30 + 12 unequal charges on the sphere S² with the Riesz repulsion 1/r²

42 classical particles lie on the unit sphere in ℝ³: 30 of kind A with charge q = 1 and 12 of kind B with charge q = 4. A pair at chord distance r has the energy qq′ times 1/r². Enclose the lowest total energy E₀.

Bounds are rounded outwards (lower ones down, upper ones up). Unless stated otherwise, gaps come from the printed bounds.

With t = x·y = 1 − r²/2, two unit charges have f(t) = 1/(2 − 2t). The zonal polynomials of S² are P₁ = t, P₂ = (3t² − 1)/2, P₃ = (5t³ − 3t)/2, P₄ = (35t⁴ − 30t² + 3)/8, … By the addition theorem, Σ_ij z_i z_j P_k(t_ij) ≥ 0 for any weights z.

First take z = q. Then any h = Σ c_k P_k ≤ f with c₁, c₂, … ≥ 0 gives E₀ ≥ [6084c₀ − 222h(1)]/2, as Σq = 78 and Σq² = 222. That is the Delsarte–Yudin problem for M = 1014/37 ≈ 27.405 equal particles. If their low multipoles vanished, a particle's partners would have Σ t^j = M⟨t^j⟩ − 1, with the uniform average ⟨t^j⟩, that is −1, 8.1351, −1, 4.4811, −1, 2.9151, … The best h of degree m touches f at the nodes t of their Gauss or Radau rule, with weights w, and proves 111 Σ w f. The table skips some m, and uses the unrounded t and w.
m | t (w) | f(t) | lower bound
1 | −0.038 (26.41) | 0.4818 | 1412
2 | −1 (6.57), 0.281 (19.83) | 0.2500, 0.6953 | 1713
3 | −0.597 (13.09), 0.511 (13.32) | 0.3132, 1.023 | 1966
4 | −1 (2.89), −0.326 (13.35), 0.614 (10.17) | 0.2500, 0.3771, 1.294 | 2099
5 | −0.789 (7.14), −0.060 (11.5), 0.686 (7.76) | 0.2795, 0.4716, 1.592 | 2195
8 | −1 (0.77), −0.794 (4.68), −0.342 (7.45), 0.236 (7.91), 0.745 (5.6) | 0.2500, 0.2787, 0.3727, 0.6541, 1.958 | 2264

A single h touches f at the same t for all pairs, whatever their charges. Instead give pairs of the kinds a and b their own h_ab = c_ab + Σ G_k[a, b] P_k ≤ f. If the matrices G_k are positive semidefinite, each multipole term T_k = ½ Σ_ij q_i q_j G_k[a_i, a_j] P_k(t_ij) is nonnegative, and E is a constant plus Σ_pairs qq′(f − h_ab) + Σ T_k. A certificate of degree 4, checked in interval arithmetic, is
h_AA = 0.8319 + 1.27 P₁ + 1.077 P₂ + 0.775 P₃ + 0.384 P₄
h_AB = 0.8245 + 1.149 P₁ + 0.91 P₂ + 0.573 P₃ + 0.237 P₄
h_BB = 0.8009 + 1.04 P₁ + 0.769 P₂ + 0.427 P₃ + 0.147 P₄
The G_k pass an exact positivity test, with determinants 0.00060, 0.00011, 0.0026, 0.00028. The constant is qq′c_ab for each pair, less ½q² Σ_k G_k[a, a] for each particle:
E₀ ≥ 435 × 0.8319 + 1440 × 0.8245 + 1056 × 0.8009 − 15 × 3.506 − 96 × 2.383 = 2113.5489.

Semidefinite programs give the best certificates. The middle columns are the dual optimum's nearest shell with at least 0.05 partners, as t (partners), and are uncertified.
degree | A around A | A around B | B around B | lower bound | seconds
1 | 0.01 (29) | −0.029 (30) | −0.07 (11) | 1413 | 0.07
2 | 0.345 (22.71) | 0.293 (21.87) | 0.236 (8.47) | 1716 | 0.1
4 | 0.697 (13.24) | 0.627 (9.81) | 0.547 (4.94) | 2115 | 0.2
7 | 0.852 (6.23) | 0.761 (5.52) | 0.641 (3.35) | 2322.2 | 0.3
11 | 0.887 (2.57) | 0.795 (6.84) | 0.642 (1.41) | 2363.08 | 0.4
18 | 0.885 (2.34) | 0.803 (6.71) | 0.667 (0.76) | 2367.36 | 0.8
24 | 0.885 (2.34) | 0.803 (6.7) | 0.667 (0.75) | 2367.40 | 1.5

The best of 800 numerical descents (point group C1) has its nearest pairs in these ranges (up to four in a row).
pairs | t (partners) | energy of all such pairs
A around A | 0.91 to 0.85 (2.67), 0.71 to −0.99 (26.33) | 407.36
A around B | 0.83 to 0.73 (6.08), 0.57 to 0.39 (4.08), 0.24 to −1 (19.83) | 1307.12
B around B | 0.68 to 0.66 (1.17), 0.44 to 0.34 (3.17), 0.28 (0.17), 0.17 to 0.13 (0.33) | 657.08
So 2367.40 ≤ E₀ ≤ 2371.56. Relative to the upper bound, the gap is 4.5% with a single h of degree 8, and with matrices 40% at degree 1, 28% at 2, 11% at 4, 2.1% at 7, 0.36% at 11, 0.18% at 18 and 0.18% at 24.

From unrounded values, the last gap comes from f − h on AB pairs (24%), f − h on AA pairs (17%), T₁ (8%), f − h on BB pairs (6%) and other terms, each no larger (45% in all). In the degree-24 certificate, the top eigenvectors of G₁, G₂, …, times the charges, weight a B 3.22, 2.88, 2.5, 2.1, 1.68, 1.23, 0.76, 0.26 times as much as an A, against the charge ratio 4.